Stability against breakup of charges (+3, +4, −3, −3) of masses (3, 2, 1, 1) in a plane

Four point charges move in a continuous plane, with H = Σ pᵢ²/2mᵢ + Σᵢ<ⱼ qᵢqⱼ/rᵢⱼ and ħ = 1. Particles 1 to 4 have charges +3, +4, −3, −3 and masses 3, 2, 1, 1. E is the bottom of the spectrum, at zero total momentum, with identical particles symmetric in space. Labels such as 13 name groups of particles. Is there a bound state, and by how much?

All bounds are rounded outwards (lower ones down, upper ones up), with T and the required −V rounded up. Percentages come from the printed numbers and, except the first trial function's, are rounded down.

By the HVZ theorem the continuum starts at the lowest breakup into two fragments. A trial energy proves binding only against lower bounds on those. A fragment with no attraction counts as 0, and a pair with attraction −g/r and ν = 1/mᵢ + 1/mⱼ has −2g²/ν. Triples are bounded below by a verified local energy (Barta) or by their pairs. Upper bounds come from Gaussians or from their own breakups. Rounded outwards:
13, 14: g = 9, ν = 4/3, energy −121.5
23, 24: g = 12, ν = 1.5, energy −192
123, 124: [−192.39, −192.00], not shown to be below its pair 23
134: [−136.79, −135.32], at least 11% below its pair 13
234: [−247.14, −245.85], at least 28% below its pair 23

The breakups, up to symmetry, are:
fragments | their charges | energy
13 + 24 | 0, +1 | −313.5
234 + 1 | −2, +3 | [−247.14, −245.85]
123 + 4 | +4, −3 | [−192.39, −192.00]
134 + 2 | −3, +4 | [−136.79, −135.32]
12 + 34 | +7, −6 | 0
The lowest is 13 + 24.

A first trial function is exp(−Σ aᵢⱼrᵢⱼ²), with a₁₃ = a₁₄ = 24, a₂₃ = a₂₄ = 50 and the rest zero. Its kinetic energy is Σaν ≈ (2 × 24 × 4/3 + 2 × 50 × 1.5) ≈ 214. Each ⟨1/r⟩ is √(2π/Ω), where Ω is the pair's resistance in a network of conductances aᵢⱼ: Ω₁₂ = 0.03083, Ω₁₃ = Ω₁₄ = 0.02759, Ω₂₃ = Ω₂₄ = 0.01676, Ω₃₄ = 0.02703. The potential energy is 12 × 14.28 − 18 × 15.09 − 24 × 19.36 + 9 × 15.25 ≈ −428. The total, about −214, is 32% short of −313.50.

Sums of such Gaussians, symmetrized and with every aᵢⱼ locally optimized as a random search adds terms, under a growing cap on their widths, give in ball arithmetic the upper bounds U. Margins are relative, and rounded down.
Gaussians | U | margin below −313.50 | seconds
1 | −254 | −19.0% | 0.03
3 | −312 | −0.479% | 0.1
8 | −340 | 8.45% | 0.4
20 | −347.49 | 10.8% | 1.3
60 | −348.93 | 11.3% | 3.7
200 | −349.06 | 11.3% | 13

U first passes −313.50 with eight Gaussians. The system is bound, by at least 35.5. A separate splitting of H into triples gives E ≥ −407.5, so the binding energy is at most 94.0.

In the last trial state (⟨1/r⟩ is rounded so as to raise the energy, and ⟨r⟩ is uncertified):
pairs | qᵢqⱼ | ⟨1/r⟩ | ⟨r⟩ | ⟨r⟩ of the pair alone
12 | +12 | 12.374 | 0.116 | –
13, 14 | −9 | 20.699 | 0.0965 | 0.0741
23, 24 | −12 | 24.807 | 0.0856 | 0.0625
34 | +9 | 13.485 | 0.119 | –
Its potential energy is thus V ≤ −698.09, and its kinetic energy is found to be T ≤ 103.83/m₁ + 156.32/m₂ + 118.15/m₃ + 118.15/m₄. For other masses the same state, best dilated, gives E ≤ −V²/(4T). That proves binding if it's below each breakup whose fragments don't have opposite charges, since a 1/r tail binds any that do. For example:
change | T | E ≤ | those breakups ≥ | verdict
m₁ × 0.8 | 357.73 | −340.5 | −306.4 (13 + 24) | bound
m₁ × 1.25 | 342.15 | −356.0 | −319.9 (13 + 24) | bound
m₂ × 0.8 | 368.61 | −330.5 | −298.8 (13 + 24) | bound
m₂ × 1.25 | 333.44 | −365.3 | −327.3 (13 + 24) | bound
m₃ × 0.8 | 378.61 | −321.7 | −294.4 (13 + 24) | bound
m₃ × 1.25 | 325.44 | −374.3 | −343.1 (14 + 23) | bound
m₃ and m₄ × 0.8 | 408.15 | −298.4 | −266.9 (13 + 24) | bound
m₃ and m₄ × 1.25 | 301.81 | −403.6 | −364.5 (13 + 24) | bound
At the original masses it's enough that −V ≥ 661.62 > √(4 × 349.07 × 313.50). The repulsions add up to at most 269.9 and can only raise thresholds, so they could all be 13% stronger.